Bounds on the magnetization curve of the mixed-spin (1/2, 1) Heisenberg antiferromagnet on a bond-depleted body-centred cubic lattice, J = (1, 1, 1/3, 1)

Spins 1/2 (A sites) and 1 (B and C sites) sit on an infinite body-centred cubic lattice with 2/5 of its bonds removed. Its 3D cell has five sites (A1, A2, B1, B2, C), and A2(1,1,0) is A2 shifted by (1,1,0) cells. Each cell's twelve bonds form four symmetry classes:
class 1, J₁ = 1: A1–A2, A1–A2(1,1,0) (making chains)
class 2, J₂ = 1: A1–B1, A1–B1(−1,−1,0), A2–B2, A2–B2(−1,−1,0) (making chains)
class 3, J₃ = 1/3: B1–C, B1–C(−1,−1,0), B2–C(0,0,−1), B2–C(−1,−1,−1) (making one-dimensional strands)
class 4, J₄ = 1: A1–A2(1,0,0), A1–A2(0,1,0) (making chains)
H = Σ J Sᵢ·Sⱼ − h Σ Sᶻᵢ counts each bond once, with ħ = 1. Bound the ground-state energy per site e at every h ≥ 0, and the field h* at which all spins become polarized.

Decimal bounds and ranges are rounded outwards (lower ends down, upper ends up). Gaps and the trial energy's size come from the rounded bounds.

Let c₁, c₂, c₃, c₄ be the mean of ⟨S·S⟩ over each class, and m that of ⟨Sᶻ⟩, which by site letter is m = (2/5)m(A) + (2/5)m(B) + (1/5)m(C). Then e = (2/5)c₁ + (4/5)c₂ + (4/15)c₃ + (2/5)c₄ − hm. A piece with total spin T has Tᶻ ≤ T, so any rising line under its levels, plotted against T, is an operator inequality in Tᶻ. Averaged over the piece's symmetry copies, it holds for these means in any state. S₁, S₂, … are a piece's spins as listed, and a sum of spins shares its letter with its quantum number.

The bond A1–A2 has levels −3/4, 1/4 at T = 0, 1, so c₁ ≥ max[−3/4, 2m(A) − 3/4].
The bond A1–B1 has levels −1, 1/2 at T = 1/2, 3/2, so c₂ ≥ max[−1, (3/2)m(A) + (3/2)m(B) − 7/4].
The bond B1–C has levels −2, −1, 1 at T = 0, 1, 2, so c₃ ≥ max[−2, m(B) + m(C) − 2, 2m(B) + 2m(C) − 3].
The bond A1–A2(1,0,0) likewise gives c₄ ≥ max[−3/4, 2m(A) − 3/4].
(a) On the six-arm star {A1, A2, A2(1,0,0), A2(0,1,0), A2(1,1,0), B1, B1(−1,−1,0)}, K = S₂+…+S₇ and T = S₁+K give S₁·K = (1/2)T(T+1) − (1/2)K(K+1) − 3/8. Its lowest level for each T is −1, −3/2, −2, −5/2, 2 at T = 1/2, 3/2, 5/2, 7/2, 9/2, and Tᶻ averages to 5m(A) + 2m(B). So
  2c₁ + 2c₂ + 2c₄ ≥ max[−5/2, (45/2)m(A) + 9m(B) − 73/4].
(b) On the two-arm star {A1, B1, B1(−1,−1,0)}, K = S₂+S₃ and T = S₁+K give S₁·K = (1/2)T(T+1) − (1/2)K(K+1) − 3/8. Its lowest level for each T is −1, −3/2, 1 at T = 1/2, 3/2, 5/2, and Tᶻ averages to m(A) + 2m(B). So
  2c₂ ≥ max[−3/2, (5/2)m(A) + 5m(B) − 21/4].
(c) On the square {A1, C(−1,−1,0), B1, B1(−1,−1,0)} (opposite corners first), K = S₁+S₂, L = S₃+S₄ and T = K+L give K·L = (1/2)T(T+1) − (1/2)L(L+1) − (1/2)K(K+1). Its lowest level for each T is −9/2, −3, −1/2, 3 at T = 1/2, 3/2, 5/2, 7/2, and Tᶻ averages to m(A) + 2m(B) + m(C). So
  2c₂ + 2c₃ ≥ max[−9/2, (3/2)m(A) + 3m(B) + (3/2)m(C) − 21/4, (5/2)m(A) + 5m(B) + (5/2)m(C) − 27/4, (7/2)m(A) + 7m(B) + (7/2)m(C) − 37/4].
(d) On the square {A1, A1(1,0,0), A2(1,0,0), A2(1,1,0)} (opposite corners first), K = S₁+S₂, L = S₃+S₄ and T = K+L give K·L = (1/2)T(T+1) − (1/2)L(L+1) − (1/2)K(K+1). Its lowest level for each T is −2, −1, 1 at T = 0, 1, 2, and Tᶻ averages to 4m(A). So
  2c₁ + 2c₄ ≥ max[−2, 4m(A) − 2, 8m(A) − 3].

Minimizing e under these, with c₁ ≤ 1/4, c₂ ≤ 1/2, c₃ ≤ 1, c₄ ≤ 1/4, |m(A)| ≤ 1/2, |m(B)| ≤ 1 and |m(C)| ≤ 1, gives a broken line:
h | optimal c₁, c₂, c₃, c₄ | optimal m(A), m(B), m(C) | e ≥
0 to 1 | −1/4, −3/4, −3/2, −1/4 | 1/4, −1/4, 3/4 | −6/5 − (3/20)h
1 to 5/3 | −1/4, −3/4, −3/4, −1/4 | 1/4, 1/8, 1 | −1 − (7/20)h
5/3 to 67/24 | −1/4, −3/4, −1/48, −1/4 | 1/4, 5/12, 1 | −29/36 − (7/15)h
67/24 to 23/6 | −1/4, −61/100, 4/25, −39/100 | 9/50, 29/50, 1 | −263/375 − (63/125)h
23/6 to 73/15 | −1/4, −43/124, 24/31, −81/124 | 3/62, 55/62, 1 | −67/155 − (89/155)h
73/15 to 19/3 | −1/4, 1/32, 7/8, −1/4 | 1/4, 15/16, 1 | 7/120 − (27/40)h
19/3 to 13/2 | −1/4, 3/16, 1, −1/4 | 1/4, 1, 1 | 13/60 − (7/10)h
above 13/2 | 1/4, 1/2, 1, 1/4 | 1/2, 1, 1 | 13/15 − (4/5)h
As e is concave in h, and its slope is at least −4/5, only the corners need proof, each by a positive combination of the inequalities. For example:
  h = 0: e = (2/5)(c₁ + c₂ + c₄) + (2/15)c₂ + (4/15)(c₂ + c₃) ≥ −1/2 − 1/10 − 3/5 = −6/5
  h = 23/6: e = (7/30)(−m(C)) + (1/3)(2c₂ − 3m(A) − 3m(B)) + (4/15)(c₃ − 2m(B) − 2m(C)) + (2/15)(c₁ + c₂ + c₄) + (4/15)(c₁ + c₄ − 2m(A)) ≥ −7/30 − 7/6 − 4/5 − 1/6 − 4/15 = −79/30
  h = 13/2: e = (1/15)(−m(B)) + (23/30)(−m(C)) + (2/5)(c₁ − 2m(A)) + (4/15)(c₃ − 2m(B) − 2m(C)) + (2/5)(c₄ − 2m(A)) + (1/5)(4c₂ − 5m(A) − 10m(B)) ≥ −1/15 − 23/30 − 3/10 − 4/5 − 3/10 − 21/10 = −13/3

Trial states give upper bounds. In the cone state the spins have azimuth 0° at A1, 180° at A2, 180° at B1, 0° at B2, 0° at C, advancing by 0°, 0° and 180° per cell along the axes, and one polar angle θ. So e ≤ −(13/15) sin²θ + (13/15) cos²θ − (4/5)h cos θ, which is least at cos θ = (3/13)h, up to 1.
State 1 has A1 down and the rest up: c₁ = −1/4, c₂ = 0, c₃ = 1, c₄ = −1/4 and m = 3/5, so e ≤ 1/15 − (3/5)h.
State 2 has all spins up: c₁ = 1/4, c₂ = 1/2, c₃ = 1, c₄ = 1/4 and m = 4/5, so e ≤ 13/15 − (4/5)h.

The pieces are added one at a time below. Gaps are relative to 0.866, the size of the trial energy at h = 0. The last column is what the inequalities allow once e is at most the trial energy, before that is rounded.
h | e ≥ from bonds | with (a) | with (b) | with (c) | with (d) | e ≤ | gap | m over its saturated value
0 | −1.934 | −1.434 | −1.334 | −1.200 | −1.200 | −0.866 (cone) | 39% | ≤ 0.54
1 | −2.034 | −1.596 | −1.517 | −1.350 | −1.350 | −0.958 (cone) | 45% | ≤ 0.74
2 | −2.267 | −1.892 | −1.834 | −1.739 | −1.739 | −1.235 (cone) | 58% | 0.02 to 0.86
3 | −2.600 | −2.267 | −2.245 | −2.230 | −2.214 | −1.733 (state 1) | 56% | 0.23 to 0.93
4 | −3.000 | −2.825 | −2.806 | −2.806 | −2.730 | −2.343 (cone) | 45% | 0.41 to 1.00
5 | −3.534 | −3.461 | −3.415 | −3.415 | −3.317 | −3.133 (state 2) | 21% | 0.58 to 1.00
6 | −4.134 | −4.097 | −4.023 | −4.023 | −3.992 | −3.933 (state 2) | 6.8% | 0.77 to 1.00

Above h = 13/2 the lower bound equals the polarized state's energy, so h* ≤ 13/2. The cone is lower than that state up to h = 13/3. Small tilts εu, with u = −5, 5, 1, −1, 0 on A1, A2, B1, B2, C, do better. As Σ(uᵢ − uⱼ)² is 200, 144, 4 and 200 by class, they change a cell's energy by ε²/2 times hΣSᵢuᵢ² − ΣJSᵢSⱼ(uᵢ − uⱼ)² = 27h − 520/3, which is negative for h < 520/81. So 6.419 ≤ h* ≤ 6.500.